Closed-walk bounds for the Γ-matrix Kitaev model on a partly bond-decorated maple-leaf lattice, K = (1, 2, 3, 2)

Spins 3/2, each with five anticommuting Hermitian matrices Γ that square to 1, sit on the infinite maple-leaf lattice with an extra site on each bond of one kind. Its 2D cell has twelve sites (A1 to A6, B1 to B6), and A6(0,−1) is A6 shifted by (0,−1) cells. Each cell's 21 bonds form four symmetry classes:
class 1, K₁ = 1: A1–A2, A1–A3, A2–A3, A4–A5, A4–A6, A5–A6 (original bonds, making triangles)
class 2, K₂ = 2: A1–A6(0,−1), A2–A4, A3–A5(1,0) (original bonds, making dimers)
class 3, K₃ = 3: A1–B6, A2–B1, A3–B3, A4–B4, A5–B2, A6–B5 (making dimers)
class 4, K₄ = 2: A1–B2(1,0), A2–B5(0,−1), A3–B4, A4–B6(0,1), A5–B1, A6–B3(−1,0) (making dimers)
A site uses a different Γ for each of its bonds in H = Σ K ΓᵢΓⱼ. Bound the ground-state energy per site, e, without assuming a flux sector.

Bounds are rounded outwards (lower ones down, upper ones up). Gaps come from the printed bounds.

Kitaev's mapping turns H into free Majorana fermions with conserved bond signs uᵢⱼ = −uⱼᵢ = ±1. For the best signs, e = −⟨|ε|⟩/2, averaged over the eigenvalues ε of Mᵢⱼ = iKuᵢⱼ. Row sums show |ε| ≤ 9. The moments μₙ = ⟨εⁿ⟩ count closed walks, and odd loops cancel against their reverses. Let w₁, w₂ be the mean product of iu around these loops, from −1 (π flux) to 1:
w₁: A2–A3–B4–A4, six squares a cell
w₂: A2–A3–B4–A4–A5–B1, three hexagons a cell
With ΣK² = 19 at A1 and 13 at B1,
  μ₂ = 16
  μ₄ = 424 + 48w₁
  μ₆ = 13251 + 3744w₁ + 108w₂
  μ₈ = 449584 + 210816w₁ + 11232w₂ + 4752v
where −1 ≤ v ≤ 1 averages the 15 further loops a cell that 8 steps can trace.

Cauchy–Schwarz gives e ≥ −√μ₂/2 ≥ −2.0000. An even polynomial that touches t = |ε| from above at 2 and 11/2 uses more:
  130196 + 46533t² − 1272t⁴ + 16t⁶ − 148500t = (t − 2)²(2t − 11)²(269 + 60t + 4t²) ≥ 0.
Averaging gives 148500⟨|ε|⟩ ≤ 547412 − 1152w₁ + 1728w₂, which is at most 550292, at w₁ = −1 and w₂ = 1. So e ≥ −137573/74250 > −1.8529.

For a trial sector, take u = 1 along each bond as listed, but −1 on A1–A6(0,−1), A2–A4 and A2–B1, repeated in every cell. Then w₁ = −1 and w₂ = 1, and this sector has μ₄ = 376 and μ₆ = 9615. Hölder's inequality gives e ≤ −√(μ₂³/μ₄)/2 ≤ −1.6502, and polynomials under |ε| of degree 8, 12 and 60 give −1.7493, −1.7790 and −1.8124. An uncertified band sum is −1.8124.

Any even polynomial above |ε| on [0, 9] bounds e from below once every loop is given its worst flux. A linear program picks one of each degree, and Sturm's theorem checks it. An entry keeps the bound of an earlier polynomial, of the same or a lower degree, where that is higher. The last two columns describe the uncertified optimum, and like the gap they use the loop relations.
degree | loop types | e ≥ | with loop relations | relative gap to −1.8124 | touches at t | w₁, w₂
2 | 0 | −2.0000 | −2.0000 | 10% | 4.0 | –
4 | 1 | −1.9535 | −1.9535 | 7.8% | 3.8, 9.0 | −1
6 | 2 | −1.8481 | −1.8481 | 2.0% | 2.2, 5.3 | −0.74, 1
8 | 5 | −1.8472 | −1.8415 | 1.6% | 2.0, 5.1, 9.0 | −0.86, 1
10 | 13 | −1.8330 | −1.8277 | 0.84% | 1.6, 4.6, 5.6 | −0.92, 1
12 | 47 | −1.8303 | −1.8251 | 0.70% | 1.6, 4.3, 5.5, 9.0 | −0.93, 1
14 | 246 | −1.8279 | −1.8196 | 0.40% | 1.3, 3.5, 5.2, 6.2 | −0.98, 1
The 6597 loop relations at degree 14 are among the linear inequalities that follow when two loops' signs fix that of a third.

The best lower bound is the table's entry for degree 14 with loop relations, from a separate polynomial that isn't printed. So −1.8196 ≤ e ≤ −1.8124. At degree 14 with the loop relations, w₁ ≥ −0.56 would force e ≥ −1.8122, so over 78% of those squares have π flux; and w₂ ≤ 0.2 would force e ≥ −1.8123, so over 60% of those hexagons have zero flux.